Casimir bounds for a Heisenberg magnet on the complete bipartite graph of 2 + 4 sites

Site i has spin sᵢ and spin vector Sᵢ (ħ = 1). Enclose the lowest eigenvalue E₀ of
  (a) H = S₁·S₃ + S₁·S₄ + 3S₁·S₅ + S₁·S₆ + S₂·S₃ + S₂·S₄ + 3S₂·S₅ + S₂·S₆, with all spins 1/2
  (b) H = 2S₁·S₃ + S₁·S₄ + S₁·S₅ + 2S₁·S₆ + S₂·S₃ + 2S₂·S₄ + 2S₂·S₅ + S₂·S₆, with all spins 1

(a) Giving each term its own lowest eigenvalue, E₀ ≥ −9. Larger blocks can do better, and the addition of angular momenta solves some of them.

If the spins of two groups of sites add up to p ≥ q, the scalar product of their spin vectors is at least −q(p + 1). Allowing stars (a site with some of its neighbours), write H as the sum of the left sides in
  S₁·(S₃ + S₄ + S₅ + S₆) ≥ −(1/2)·3 = −3/2
  S₂·(S₃ + S₄ + S₅ + S₆) ≥ −3/2
  2S₅·(S₁ + S₂) ≥ −2·(1/2)·2 = −2
The shared terms add up: 1 + 2 = 3 for S₁·S₅, S₂·S₅. So E₀ ≥ −5. Allowing bipartite blocks (two groups with every bond between them) gains nothing.

For an upper bound, take the state with
  S₃ + S₄ + S₅ + S₆ (spin 2) and S₁ + S₂ (spin 1) coupled to spin 1 up, with scalar product −3 and ⟨S₁ᶻ⟩ = ⟨S₂ᶻ⟩ = −1/4, ⟨S₃ᶻ⟩ = ⟨S₄ᶻ⟩ = ⟨S₅ᶻ⟩ = ⟨S₆ᶻ⟩ = 3/8
In a group of sites at its largest spin p, Sᵢ acts as sᵢ/p times the group's spin, and an inner bond gives sᵢsⱼ. The moments follow from a rule: if spins p and q are coupled to total spin S with Sᶻ = S, the first has the mean z component [S(S+1) + p(p+1) − q(q+1)]/(2S + 2). This gives ⟨H⟩ = −3/8 − 3/8 + 3·(−3/8) − 3/8 − 3/8 − 3/8 + 3·(−3/8) − 3/8 = −9/2 = −4.5.

Hence −5 ≤ E₀ ≤ −4.5, a gap of 11% of the trial energy's depth below the spectrum's mean (at 0). Numerically (uncertified) E₀ ≈ −4.7913, so the upper bound has 58% of the slack.

(b) Term by term, E₀ ≥ −24.

Allowing stars, write H as the sum of the left sides in
  S₁·(S₃ + S₆) ≥ −1·3 = −3
  S₁·(S₃ + S₄ + S₅ + S₆) ≥ −1·5 = −5
  S₂·(S₄ + S₅) ≥ −3
  S₂·(S₃ + S₄ + S₅ + S₆) ≥ −5
Here 1 + 1 = 2 for S₁·S₃, S₁·S₆, S₂·S₄, S₂·S₅. So E₀ ≥ −16. Allowing bipartite blocks gains nothing.

For an upper bound, take the state with
  S₃ + S₄ + S₅ + S₆ (spin 4) and S₁ + S₂ (spin 2) coupled to spin 2 up, with scalar product −10 and ⟨S₁ᶻ⟩ = ⟨S₂ᶻ⟩ = −2/3, ⟨S₃ᶻ⟩ = ⟨S₄ᶻ⟩ = ⟨S₅ᶻ⟩ = ⟨S₆ᶻ⟩ = 5/6
This gives ⟨H⟩ = 2·(−5/4) − 5/4 − 5/4 + 2·(−5/4) − 5/4 + 2·(−5/4) + 2·(−5/4) − 5/4 = −15.

Hence −16 ≤ E₀ ≤ −15, a gap of 6.7% of the trial energy's depth below the spectrum's mean (at 0). Numerically E₀ ≈ −15.2910, so the lower bound has 71% of the slack.